The spectral gap from a supersymmetric partner

(a) On the line let W = (1/2)x|x| + 3x and H₋ = −d²/dx² + W² − W′. Its gap Δ is the slowest relaxation rate of the diffusion dX = −2W(X)dt + √2·dB. Bound Δ.
(b) As in (a), with W = (3/2)x|x| + 3x.
(c) As in (a), with W = 3x|x| + 3x.

Bounds are rounded outwards (lower ones down, upper ones up). Percentages come from the rounded numbers as printed.

(a) With Q = d/dx + W, H₋ = Q†Q annihilates the normalizable exp(−∫W). QQ† has the same spectrum without that zero, so Δ is the lowest level of H = QQ† = −d²/dx² + V, with V = W² + W′. V and its ground state are even, so only x > 0 is written. For x > 0, V = x⁴/4 + 3x³ + 9x² + x + 3.

As H = H₋ + 2W′ and
  2W′ − 6 = 2x ≥ 0
the Bakry–Émery bound is Δ ≥ 6.

For real w(x), integrating ‖ψ′ + wψ‖² by parts gives H = A†A + U, with A = d/dx + w and U = V + w′ − w² (w(0) = 0 leaves no boundary term). As A†A ≥ 0, Δ ≥ inf U, and a number lies under U if the difference can be written with no negative term.

With w = ax, U = x⁴/4 + 3x³ + (9 − a²)x² + x + a + 3, and inf U is largest near a = 3.54. For w = 53x/15,
  w′ = 53/15 and w² = 2809x²/225
  U = x⁴/4 + 3x³ − 784x²/225 + x + 98/15
  U − 98/15 = x⁴/4 + 3x³ − 784x²/225 + x = x(x − 1/2)²(x/4 + 9/4) + x(x − 13/20)² + 11x²/3600 + 3x/200 ≥ 0
so Δ ≥ 98/15 > 6.5333.

No orthogonality is needed for an upper bound on the partner. The state ψ = e^(−a²x²/2) has ⟨xⁿ⁺²⟩/⟨xⁿ⟩ = (n + 1)/(2a²) and ⟨x⟩ = 1/(√π·a), and kinetic energy a²/2. So ⟨H⟩ = a²/2 + 3/(16a⁴) + 3/(√π·a³) + 9/(2a²) + 1/(√π·a) + 3, which has a minimum near a = 1.90, and a = 15/8 gives Δ ≤ 225/128 + 256/16875 + 512/(1125√π) + 32/25 + 8/(15√π) + 3 < 6.6107.

So 6.5333 ≤ Δ ≤ 6.6107, a gap of 1.2% of Δ itself. Numerically (uncertified) Δ ≈ 6.60918. On the same scale the lower bounds 6.0000 and 6.5333 miss it by 9.2% and 1.1%, and the upper by 0.023%.

(b) For x > 0, V = 9x⁴/4 + 9x³ + 9x² + 3x + 3.

As H = H₋ + 2W′ and
  2W′ − 6 = 6x ≥ 0
the Bakry–Émery bound is Δ ≥ 6.

With w = ax, U = 9x⁴/4 + 9x³ + (9 − a²)x² + 3x + a + 3, and inf U is largest near a = 4.48. For w = 447x/100,
  w′ = 447/100 and w² = 199809x²/10000
  U = 9x⁴/4 + 9x³ − 109809x²/10000 + 3x + 747/100
  U − 747/100 = 9x⁴/4 + 9x³ − 109809x²/10000 + 3x = x(x − 1/2)²(9x/4 + 41/4) + x(x − 13/20)² + 33x²/5000 + 3x/200 ≥ 0
so Δ ≥ 747/100 = 7.47.

The state ψ = e^(−a²x²/2) has ⟨xⁿ⁺²⟩/⟨xⁿ⟩ = (n + 1)/(2a²) and ⟨x⟩ = 1/(√π·a), and kinetic energy a²/2. So ⟨H⟩ = a²/2 + 27/(16a⁴) + 9/(√π·a³) + 9/(2a²) + 3/(√π·a) + 3, which has a minimum near a = 2.15, and a = 13/6 gives Δ ≤ 169/72 + 2187/28561 + 1944/(2197√π) + 162/169 + 18/(13√π) + 3 < 7.663.

So 7.470 ≤ Δ ≤ 7.663, a gap of 2.5% of Δ itself. Numerically (uncertified) Δ ≈ 7.6598. On the same scale the lower bounds 6.000 and 7.470 miss it by 22% and 2.5%, and the upper by 0.042%.

(c) For x > 0, V = 9x⁴ + 18x³ + 9x² + 6x + 3.

As H = H₋ + 2W′ and
  2W′ − 6 = 12x ≥ 0
the Bakry–Émery bound is Δ ≥ 6.

With w = ax, U = 9x⁴ + 18x³ + (9 − a²)x² + 6x + a + 3, and inf U is largest near a = 5.68. For w = 17x/3,
  w′ = 17/3 and w² = 289x²/9
  U = 9x⁴ + 18x³ − 208x²/9 + 6x + 26/3
  U − 26/3 = 9x⁴ + 18x³ − 208x²/9 + 6x = 9x²(x − 1/2)² + 27x(x − 913/1944)² + 6239x/139968 ≥ 0
so Δ ≥ 26/3 > 8.666.

The state ψ = e^(−a²x²/2) has ⟨xⁿ⁺²⟩/⟨xⁿ⟩ = (n + 1)/(2a²) and ⟨x⟩ = 1/(√π·a), and kinetic energy a²/2. So ⟨H⟩ = a²/2 + 27/(4a⁴) + 18/(√π·a³) + 9/(2a²) + 6/(√π·a) + 3, which has a minimum near a = 2.42, and a = 12/5 gives Δ ≤ 72/25 + 625/3072 + 125/(96√π) + 25/32 + 5/(2√π) + 3 < 9.010.

So 8.666 ≤ Δ ≤ 9.010, a gap of 3.8% of Δ itself. Numerically (uncertified) Δ ≈ 9.0044. On the same scale the lower bounds 6.000 and 8.666 miss it by 33% and 3.8%, and the upper by 0.062%.